A particle in a polyomino of 14 squares

· · A B C
· D E F ·
G H I J K
L M N · ·

A to N are unit squares. Bound the lowest eigenvalue λ of the continuum −∇² in the lettered region, with ψ = 0 on its walls. How much does λ rise when one square is removed?

Bounds, including those on each rise, are rounded outwards (lower ones down, upper ones up). Gaps and rises come from the printed bounds.

Enlarging the region lowers λ, so the enclosing 5×4 box gives λ ≥ π²(1/25 + 1/16) ≥ 1.011. Rounding it into a disc of the same area 14 also lowers it (Faber–Krahn), so λ ≥ 2.4048²π/14 ≥ 1.297. Along a wall-to-wall chord of length ℓ, the kinetic energy is at least π²/ℓ² per unit probability. Summed over the axis-parallel chords through a point, 1/ℓ² is 1/25 + 1/16 = 41/400 in I; 1/25 + 1/9 = 34/225 in H and J; 1/16 + 1/9 = 25/144 in A, E and N; 1/9 + 1/9 = 2/9 in B, D, F and M; 1/25 + 1/4 = 29/100 in G; 1/9 + 1/4 = 13/36 in L; and no less in C and K. So λ ≥ 41π²/400 ≥ 1.011.

The inscribed 2×3 rectangle ABEFIJ gives λ ≤ 13π²/36 ≤ 3.565. A better trial state mixes the normalized ground states of four rectangles, each extended by zero: u₁ on ABEFIJ (2×3, level 3.565), u₂ on DEFHIJ (3×2, level 3.565), u₃ on DEHIMN (2×3, level 3.565) and u₄ on GHILMN (3×2, level 3.565). Where they overlap, (∫uᵢuⱼ, ∫∇uᵢ·∇uⱼ) is (0.656, 1.44) for u₁u₂, u₂u₃ and u₃u₄; (0.193, −0.458) for u₁u₃ and u₂u₄; (0.0347, −0.242) for u₁u₄. These are rounded to the safe side, and ψ = 10u₁ + 9u₂ + 9u₃ + 10u₄ has ∫ψ² ≥ 780.852 and ∫|∇ψ|² ≤ 1828.93, so λ ≤ 2.343.

Hersch's method gives each shared edge its own number p, and adds p∫ψ² over that edge to the energy on one side and −p∫ψ² on the other, which changes nothing in total. Each square then separates into intervals with these Robin coefficients at their ends (∞ at walls), and λ is at least the lowest square's level. The table gives each interval's two coefficients and its ground state, with rounded constants and coordinates measured within the square, and adds up the exact levels, each rounded down.

square | x ends: ground state | y ends: ground state | level ≥
A | (∞, 0.4): sin(1.79x) | (−1.4, ∞): sinh(1.14(1−y)) | 3.206 − 1.301 = 1.905
B | (−0.4, 2.8): sin(0.834(1−x) + 0.29) | (−0.6, ∞): sin(1.05(1−y)) | 0.695 + 1.108 = 1.803
C | (−2.8, ∞): sinh(2.78(1−x)) | (∞, ∞): sin(πy) | −7.720 + 9.869 = 2.149
D | (∞, −0.6): sin(1.05x) | (−0.7, ∞): sin(0.921(1−y)) | 1.108 + 0.847 = 1.955
E | (0.6, 0.5): cos(1.00x − 0.54) | (−0.1, 1.4): sin(0.892(1−y) + 0.57) | 1.004 + 0.795 = 1.799
F | (−0.5, ∞): sin(1.17(1−x)) | (0, 0.6): cos(0.705y) | 1.358 + 0.497 = 1.855
G | (∞, −1.4): sinh(1.14x) | (0.5, ∞): sin(1.84(1−y)) | −1.301 + 3.373 = 2.072
H | (1.4, −0.1): sin(0.892x + 0.57) | (0.5, 0.7): cos(1.04y − 0.45) | 0.795 + 1.082 = 1.877
I | (0.1, 1): cos(0.929x − 0.11) | (1.2, 0.1): cos(0.985y − 0.88) | 0.863 + 0.969 = 1.832
J | (−1, 2.8): sinh(0.797(1−x) + 0.29) | (∞, 0): sin(πy/2) | −0.635 + 2.467 = 1.832
K | (−2.8, ∞): sinh(2.78(1−x)) | (∞, ∞): sin(πy) | −7.720 + 9.869 = 2.149
L | (∞, −0.8): sin(0.759x) | (∞, −0.5): sin(1.17y) | 0.576 + 1.358 = 1.934
M | (0.8, 0): cos(0.791(1−x)) | (∞, −0.5): sin(1.17y) | 0.625 + 1.358 = 1.983
N | (0, ∞): cos(πx/2) | (∞, −1.2): sinh(0.790y) | 2.467 − 0.625 = 1.842

Hence λ ≥ 1.799, set by E. Subdividing tightens this. Each row below uses the optimal p on its grid for the lower bound, and Rayleigh–Ritz with piecewise biquadratic functions for the upper one. Graded parts grow as 1:3:5:… from both ends.

parts per side | numbers p | functions | lower | upper | gap/upper | time
1 | 18 | 37 | 1.864 | 2.098 | 11% | 8 ms
2 equal | 92 | 185 | 1.957 | 2.076 | 5.7% | 20 ms
4 equal | 408 | 817 | 2.011 | 2.066 | 2.7% | 50 ms
8 equal | 1712 | 3425 | 2.038 | 2.063 | 1.2% | 0.2 s
8 graded | 1712 | 3425 | 2.047 | 2.061 | 0.68% | 0.2 s
16 graded | 7008 | 14017 | 2.0564 | 2.0602 | 0.18% | 0.7 s

The certificate's 1.799 closes 66% of the gap between Faber–Krahn's 1.297 and the upper bound 2.0602.

Removing a square can only raise λ. The same method encloses the new level, here for seven of the squares, favouring the well-occupied ones, beside the (uncertified) probability that each held before. Rises are measured from [2.0564, 2.0602].

removed | probability | lower | upper | rise
D | 5.8% | 2.912 | 2.923 | 41% to 43%
E | 20% | 3.207 | 3.214 | 55% to 57%
F | 7.7% | 2.554 | 2.561 | 23% to 25%
G | 1.8% | 2.255 | 2.262 | 9.4% to 10.0%
H | 19% | 3.084 | 3.093 | 49% to 51%
I | 25% | 4.258 | 4.272 | 106% to 108%
N | 4.0% | 2.536 | 2.544 | 23% to 24%